Bounding H² instead of H: five Pauli strings on two qubits

Each site has a spin ½ with Pauli matrices X, Y, Z, and a string is a product of these. Enclose the lowest eigenvalue E₀ of
  (a) H = 4X₁ + 3X₁X₂ + 3Z₁X₂ + 3Z₁Z₂ − 4Z₁Y₂
  (b) H = −X₁ − 2X₁X₂ − 2Z₁X₂ − 2Z₁Z₂ − 2Z₁Y₂
  (c) H = 2X₁ − 2X₁X₂ − Z₁X₂ − Z₁Z₂ − Z₁Y₂
  (d) H = 2X₁ − 2X₁X₂ + 2Z₁X₂ + 3Z₁Z₂ − 4Z₁Y₂

Bounds are rounded outwards (lower ones down, upper ones up). Percentages come from the rounded numbers as printed.

(a) A sum Σ aP of mutually anticommuting strings squares to Σ a², so it is at least −√(Σ a²). Splitting the terms into such groups,
  4X₁ + 3Z₁X₂ + 3Z₁Z₂ − 4Z₁Y₂ ≥ −√(16 + 9 + 9 + 16) = −5√2
  3X₁X₂ ≥ −3
and E₀ ≥ −3 − 5√2 ≥ −10.0711.

In H², only commuting pairs leave cross terms:
  2(4X₁)(3X₁X₂) = 24X₂
  2(3X₁X₂)(3Z₁Z₂) = −18Y₁Y₂
  2(3X₁X₂)(−4Z₁Y₂) = −24Y₁Z₂
So H² = 59 + 24X₂ − 24Y₁Z₂ − 18Y₁Y₂.

Grouping again,
  24X₂ − 24Y₁Z₂ − 18Y₁Y₂ ≤ √(576 + 576 + 324) = 6√41
Thus H² ≤ 59 + 6√41 and E₀ ≥ −9.8701.

For an upper bound, take the state (unnormalized, with Z = 1 on ↑):
  (2 − 3i)|↑↑⟩ + (6 + i)|↑↓⟩ − 7|↓↑⟩ + (−4 + 3i)|↓↓⟩ on sites 1 and 2, with ⟨X₁⟩ = −35/62, ⟨X₁X₂⟩ = −59/62, ⟨Z₁X₂⟩ = −19/62, ⟨Z₁Y₂⟩ = 41/62, ⟨Z₁Z₂⟩ = −12/31
This gives ⟨H⟩ = 4·(−35/62) + 3·(−59/62) + 3·(−19/62) + 3·(−12/31) − 4·(41/62) = −305/31 ≤ −9.8387.

Hence −9.8701 ≤ E₀ ≤ −9.8387, a gap of 0.32% of the trial energy's depth below the spectrum's mean (at 0). Numerically (uncertified) E₀ ≈ −9.87009, so the upper bound has over 99% of the slack.

(b) Grouping the terms,
  −X₁ − 2Z₁X₂ − 2Z₁Z₂ − 2Z₁Y₂ ≥ −√(1 + 4 + 4 + 4) = −√13
  −2X₁X₂ ≥ −2
and E₀ ≥ −2 − √13 ≥ −5.6056.

The cross terms are
  2(−X₁)(−2X₁X₂) = 4X₂
  2(−2X₁X₂)(−2Z₁Z₂) = −8Y₁Y₂
  2(−2X₁X₂)(−2Z₁Y₂) = 8Y₁Z₂
So H² = 17 + 4X₂ + 8Y₁Z₂ − 8Y₁Y₂.

Grouping again,
  4X₂ + 8Y₁Z₂ − 8Y₁Y₂ ≤ √(16 + 64 + 64) = 12
Thus H² ≤ 29 and E₀ ≥ −√29 ≥ −5.3852.

For an upper bound, take the state:
  5|↑↑⟩ + (2 + 2i)|↑↓⟩ + 2i|↓↑⟩ + (5 − i)|↓↓⟩ on sites 1 and 2, with ⟨X₁⟩ = 16/63, ⟨X₁X₂⟩ = 58/63, ⟨Z₁X₂⟩ = 8/21, ⟨Z₁Y₂⟩ = 40/63, ⟨Z₁Z₂⟩ = 13/21
This gives ⟨H⟩ = −16/63 − 2·(58/63) − 2·(8/21) − 2·(13/21) − 2·(40/63) = −338/63 ≤ −5.3650.

Hence −5.3852 ≤ E₀ ≤ −5.3650, a gap of 0.38% of the trial energy's depth below the spectrum's mean (at 0). Numerically E₀ ≈ −5.38516, so the upper bound has all of the slack, but for rounding.

(c) Grouping the terms,
  2X₁ − Z₁X₂ − Z₁Z₂ − Z₁Y₂ ≥ −√(4 + 1 + 1 + 1) = −√7
  −2X₁X₂ ≥ −2
and E₀ ≥ −2 − √7 ≥ −4.6458.

The cross terms are
  2(2X₁)(−2X₁X₂) = −8X₂
  2(−2X₁X₂)(−Z₁Z₂) = −4Y₁Y₂
  2(−2X₁X₂)(−Z₁Y₂) = 4Y₁Z₂
So H² = 11 − 8X₂ + 4Y₁Z₂ − 4Y₁Y₂.

Grouping again,
  −8X₂ + 4Y₁Z₂ − 4Y₁Y₂ ≤ √(64 + 16 + 16) = 4√6
Thus H² ≤ 11 + 4√6 and E₀ ≥ −4.5605.

For an upper bound, take the state:
  6|↑↑⟩ + (−3 + 2i)|↑↓⟩ + (−5 + 2i)|↓↑⟩ + 7|↓↓⟩ on sites 1 and 2, with ⟨X₁⟩ = −102/127, ⟨X₁X₂⟩ = 122/127, ⟨Z₁X₂⟩ = 34/127, ⟨Z₁Y₂⟩ = 52/127, ⟨Z₁Z₂⟩ = 43/127
This gives ⟨H⟩ = 2·(−102/127) − 2·(122/127) − 34/127 − 43/127 − 52/127 = −577/127 ≤ −4.5433.

Hence −4.5605 ≤ E₀ ≤ −4.5433, a gap of 0.38% of the trial energy's depth below the spectrum's mean (at 0). Numerically E₀ ≈ −4.56048, so the upper bound has over 99% of the slack.

(d) Grouping the terms,
  2X₁ + 2Z₁X₂ + 3Z₁Z₂ − 4Z₁Y₂ ≥ −√(4 + 4 + 9 + 16) = −√33
  −2X₁X₂ ≥ −2
and E₀ ≥ −2 − √33 ≥ −7.7446.

The cross terms are
  2(2X₁)(−2X₁X₂) = −8X₂
  2(−2X₁X₂)(3Z₁Z₂) = 12Y₁Y₂
  2(−2X₁X₂)(−4Z₁Y₂) = 16Y₁Z₂
So H² = 37 − 8X₂ + 16Y₁Z₂ + 12Y₁Y₂.

Grouping again,
  −8X₂ + 16Y₁Z₂ + 12Y₁Y₂ ≤ √(64 + 256 + 144) = 4√29
Thus H² ≤ 37 + 4√29 and E₀ ≥ −7.6512.

For an upper bound, take the state:
  (3 + 3i)|↑↑⟩ − 7|↑↓⟩ + (−7 + i)|↓↑⟩ + (1 + 3i)|↓↓⟩ on sites 1 and 2, with ⟨X₁⟩ = −50/127, ⟨X₁X₂⟩ = 122/127, ⟨Z₁X₂⟩ = −34/127, ⟨Z₁Y₂⟩ = 86/127, ⟨Z₁Z₂⟩ = −71/127
This gives ⟨H⟩ = 2·(−50/127) − 2·(122/127) + 2·(−34/127) + 3·(−71/127) − 4·(86/127) = −969/127 ≤ −7.6299.

Hence −7.6512 ≤ E₀ ≤ −7.6299, a gap of 0.28% of the trial energy's depth below the spectrum's mean (at 0). Numerically E₀ ≈ −7.65119, so the upper bound has over 99% of the slack.